Zero-energy scattering off a soft barrier

(a) In three dimensions H = −∇² + V (ħ²/2m = 1), with V = 20 − 80r + 80r² for r < 1 and V = 0 beyond. The regular zero-energy solution with ℓ = 0 has the radial part 1 − a/r outside. Enclose a.
(b) The regular zero-energy solution with ℓ = 2 has the radial part r²(1 − a/r⁵) outside. The rest is as in (a).

Bounds are rounded outwards (lower ones down, upper ones up). Gaps and percentages come from the rounded numbers as printed.

(a) Write that part as f. Then f + Kf = 1, where K takes each rⁿ in Vf to (n + 3 − rⁿ⁺²)/((n + 2)(n + 3)). K is positive for the product (f, g) = ∫Vfg r²dr, and a = (1, (1 + K)⁻¹1). The Born terms are mₖ = (1, Kᵏ1).

m₀ = (1, 1) = 20/3 − 20 + 16 = 8/3. As K ≥ 0, a ≤ 8/3 < 2.66667.

K1 = 10/3 − 10r²/3 + 20r³/3 − 4r⁴, so m₁ = (1, K1) = 200/9 − 200/3 + 40 + 200/3 − 880/7 + 320/3 − 320/9 = 160/21. Schwinger's a ≥ 2(1, g) − (g, (1 + K)g) with constant g gives a ≥ m₀²/(m₀ + m₁) = (8/3)²/(72/7) = 56/81 > 0.69135.

m₂ = (K1, K1) = 2000/27 − 2000/9 + 800/9 + 4000/9 − 50800/63 + 4400/9 + 11200/27 − 9280/9 + 92480/99 − 4160/9 + 1280/13 = 196480/9009. The same step on m₀ − a = (1, K(1 + K)⁻¹1) gives a ≤ m₀ − m₁²/(m₁ + m₂) = 8/3 − (160/21)²/(265120/9009) = 24152/34797 < 0.69409.

So 0.69135 ≤ a ≤ 0.69409, a gap of 0.39% of a itself. Numerically (uncertified) a ≈ 0.693751. On the same scale the lower bound misses it by 0.35%, and the upper bounds 2.66667 and 0.69409 by 284% and 0.049%. The partial sums of the Born series Σ(−1)ᵏmₖ are 2.67, −4.95 and 16.9, and it diverges, since its terms have begun to grow.

(b) Write that part as r²f. Then f + Kf = 1, where K takes each rⁿ in Vf to ((n + 7)/5 − rⁿ⁺²)/((n + 2)(n + 7)). K is positive for the product (f, g) = (1/5)∫Vfg r⁶dr, and a = (1, (1 + K)⁻¹1).

m₀ = (1, 1) = 4/7 − 2 + 16/9 = 22/63. As K ≥ 0, a ≤ 22/63 < 0.34921.

K1 = 2/3 − 10r²/7 + 10r³/3 − 20r⁴/9, so m₁ = (1, K1) = 8/21 − 4/3 + 104/189 + 76/21 − 5360/693 + 200/27 − 320/117 = 4184/27027. Schwinger's a ≥ 2(1, g) − (g, (1 + K)g) with constant g gives a ≥ m₀²/(m₀ + m₁) = (22/63)²/(1946/3861) > 0.24194.

m₂ = (K1, K1) = 16/63 − 8/9 − 32/567 + 304/63 − 139280/14553 + 15800/3969 + 274480/17199 − 46400/1323 + 60800/1701 − 1600/81 + 6400/1377 = 2026064/28945917. The same step on m₀ − a = (1, K(1 + K)⁻¹1) gives a ≤ m₀ − m₁²/(m₁ + m₂) = 22/63 − (4184/27027)²/(6507128/28945917) < 0.24260.

So 0.24194 ≤ a ≤ 0.24260, a gap of 0.27% of a itself. Numerically (uncertified) a ≈ 0.242565. On the same scale the lower bound misses it by 0.26%, and the upper bounds 0.34921 and 0.24260 by 44% and 0.014%. The partial sums of the Born series Σ(−1)ᵏmₖ are 0.349, 0.194 and 0.264.